A particle in a polyiamond of 22 triangles

·· ▲A ·· ▲B ▼C ▲D ▼E
▲F ▼G ▲H ▼I ▲J ▼K ··
▼L ▲M ▼N ▲O ▼P ▲Q ··
▲R ▼S ▲T ▼U ·· ▼V ··

These equilateral triangles of side 1 are joined along their common edges. Bound the lowest eigenvalue λ₁ of the continuum −∇² with hard walls. How fast do the bounds converge?

Bounds are rounded outwards (lower ones down, upper ones up), and the tabulated levels μ are rounded down. Gaps and errors come from the printed numbers.

The area is 11√3/2, so Faber–Krahn gives λ₁ ≥ 1.907. Along the three lattice directions, chord lengths ℓ are at most (4, 3, 3) in H, I, J, M, N, O and P; (4, 3, 2) in B, K, S, T and U; (3, 3, 2) in F, G and L. Each chord costs at least π²/ℓ², |∇ψ|² is 2/3 of the three squared derivatives' sum, and no triangle, listed or not, has a smaller Σ1/ℓ² than the first, so λ₁ ≥ (2π²/3)(1/16 + 1/9 + 1/9) ≥ 1.873.

Crouzeix–Raviart functions are linear on each triangle and match only at edge midpoints. Their lowest level μ obeys μu = 16u − 4s, where s sums u over the other edges of an edge's two triangles. By Collatz–Wielandt, the largest s/u for any positive u on the 25 inner edges bounds μ from below:

edge | u | s | s/u ≤
AG | 32 | 37 + 72 = 109 | 3.407
BC | 20 | 52 + 16 = 68 | 3.400
BI | 52 | 20 + 85 + 75 = 180 | 3.462
CD | 16 | 20 + 11 + 22 = 53 | 3.313
DE | 11 | 16 + 22 = 38 | 3.455
DK | 22 | 16 + 11 + 49 = 76 | 3.455
FG | 37 | 32 + 24 + 72 = 128 | 3.460
FL | 24 | 37 + 46 = 83 | 3.459
GH | 72 | 32 + 37 + 85 + 95 = 249 | 3.459
HI | 85 | 52 + 72 + 95 + 75 = 294 | 3.459
HN | 95 | 72 + 85 + 82 + 89 = 328 | 3.453
IJ | 75 | 52 + 85 + 49 + 72 = 258 | 3.440
JK | 49 | 22 + 75 + 72 = 169 | 3.449
JP | 72 | 75 + 49 + 76 + 47 = 247 | 3.431
LM | 46 | 24 + 82 + 53 = 159 | 3.457
MN | 82 | 95 + 46 + 53 + 89 = 283 | 3.452
MS | 53 | 46 + 82 + 24 + 30 = 182 | 3.434
NO | 89 | 95 + 82 + 76 + 55 = 308 | 3.461
OP | 76 | 72 + 89 + 55 + 47 = 263 | 3.461
OU | 55 | 89 + 76 + 25 = 190 | 3.455
PQ | 47 | 72 + 76 + 14 = 162 | 3.447
QV | 14 | 47 | 3.358
RS | 24 | 53 + 30 = 83 | 3.459
ST | 30 | 53 + 24 + 25 = 102 | 3.400
TU | 25 | 55 + 30 = 85 | 3.400

So μ ≥ 16 − 4×45/13 = 28/13, from BI. Liu's bound 1/λ₁ ≤ 1/μ + (0.1893h)² allows for what such functions miss on triangles of side h. With h = 1 it gives λ₁ ≥ 1.999. From above, take a continuous piecewise linear ψ with these values on the lattice with h = 1/2, where dots lie on the wall:

         ·       ·   ·   ·   ·   ·
       ·   ·   ·   4   4   2   ·
     ·   4   ·   9   9   5   ·
   ·   8  12  15  14   8   ·
 ·   7  15  20  19  12   ·
   ·  10  18  19  13   5   ·
     ·  11  15  11   ·   1   ·
   ·   4   7   7   ·   ·   ·
 ·   ·   ·   ·   ·       ·

With Σψ² = 3672 and Σψψ′ = 9112 over neighbouring pairs, λ₁ ≤ 32(11016 − 9112)/(11016 + 9112) ≤ 3.028. On finer meshes, the same two methods give:

h | edges | μ | lower | upper | gap/upper | time
1/2 | 116 | 2.50029 | 2.4455 | 3.0176 | 19% | 20 ms
1/4 | 496 | 2.62383 | 2.6085 | 2.8121 | 7.2% | 20 ms
1/8 | 2048 | 2.67311 | 2.66911 | 2.74549 | 2.8% | 50 ms
1/16 | 8320 | 2.692876 | 2.69186 | 2.72176 | 1.1% | 0.5 s (also bounding λ₂ to λ₅)

Given λ₂ ≥ 5.31 from the last mesh, Lehmann–Goerisch with 1953 quartic functions narrows this to 2.70660 ≤ λ₁ ≤ 2.70675.

Against λ₁ ≈ 2.70668, halving h divides the lower bound's error by 2.66, 2.61 and 2.54 in turn, and the upper bound's by 2.95, 2.72 and 2.57. The widest corners are 300°, where ψ grows as r^(3/5), so the factor should tend to 2^(6/5) = 2.30 rather than 4.